Temple and Schur bounds for Cr₄ as a centred triangle

All 4 sites are Cr³⁺ (s = 3/2). H = Σ J Sᵢ·Sⱼ over 6 bonds (model values, cm⁻¹):
J = 10 on 3–4
J = 9 on 2–4
J = 8 on 2–3
J = 4 on 1–2, 1–3
J = 3 on 1–4
Bound E(S), the lowest energy of total spin S, and find the ground state's spin.

Bounds are rounded outwards (lower ones down, upper ones up), and the terms of Schur's sum are rounded up. Errors and differences come from the printed numbers.

With S(…) summing spins, H is H₀ = 8 S₂·S₃ + 9 S(2,3)·S₄ + 4 S₁·S(2,3,4) plus V = −S₁·S₄ + S₃·S₄. If S(2,3) and S(2,3,4) have spins a and b, H₀ has Kambe's levels ε = −0.5 a(a+1) + 2.5 b(b+1) + 2 S(S+1) − 54.375. Piece by piece,
  −S₁·S₄ ≥ −(3/2)×(3/2) = −2.25
  S₃·S₄ ≥ −(3/2)×(3/2 + 1) = −3.75
So V ≥ −2.25 − 3.75 = −6.

By Weyl, a sector's nth level is at least its nth ε − 6; ρ is this bound for n = 2. Its first Kambe state has ⟨H⟩ = η ≥ E, where each bond of V adds J × projection factors × the dot product of the groups it joins. V's squared elements w to other states follow from 6j symbols, and only nonzero ones are listed. Temple gives E ≥ η − Σw/(ρ − η) if η < ρ. The Schur complement gives E ≥ L if L < ρ and Σ w/(ε − 6 − L) ≤ η − L.

S = 0, 4 multiplets: (a, b) = (3, 3/2) at ε = −51, (2, 3/2) at −48, (1, 3/2) at −46, (0, 3/2) at −45.
  η = −51 − 1×(−3/5)×(−15/4) + 1×(1/2)×(−6) = −56.25, and ρ = −54.
  To (2, 3/2) at −48: w = 63/80 = 0.7875
  Temple: E ≥ −56.25 − 0.7875/2.25 ≥ −56.600.
  Schur: L = −56.558 works, as 0.7875/2.558 ≤ 0.3079 ≤ 0.308.

S = 1, 9 multiplets: (a, b) = (2, 1/2) at ε = −51.5, (1, 1/2) at −49.5, (3, 3/2) at −47, (2, 3/2) at −44, …
  η = −51.5 − 1×(−1)×(−5/4) + 1×(1/2)×(−9/2) = −55, and ρ = −55.5.
  To (1, 1/2) at −49.5: w = 3/4 = 0.75
  To (2, 3/2) at −44: w = 5/2 = 2.5
  Temple fails, as η ≥ ρ.
  Schur: L = −56.316 works, as 0.75/0.816 + 2.5/6.316 ≤ 0.9192 + 0.3959 = 1.3151 ≤ 1.316.

Diagonalization certifies −56.356260 ≤ E(0) ≤ −56.356259. Errors from that upper end, relative to η − E ≈ −56.25 + 56.356259 = 0.106259, with Schur and Ritz keeping the lowest Kambe states exactly:
  Weyl: ≥ −57 (606%)
  Temple: ≥ −56.600 (229%)
  1 state: ≥ −56.558 (190%), ≤ −56.25 (100%)
  2 states: ≥ −56.3616 (5.0%), ≤ −56.3535 (2.6%)
  3 states: ≥ −56.35640 (0.13%), ≤ −56.356192 (0.063%)
Second-order perturbation theory, −56.25 − 0.7875/3 ≈ −56.513, is too low by 148% of η − E.

For other spins Weyl gives E(2) ≥ −49.5 from (2, 1/2), E(3) ≥ −33 from (3, 3/2), E(4) ≥ −4.5 from (3, 5/2), and no less for the rest. So S = 0 is lowest, by between −56.316 + 56.356259 = 0.040259 and −55 + 56.35626 = 1.35626 cm⁻¹.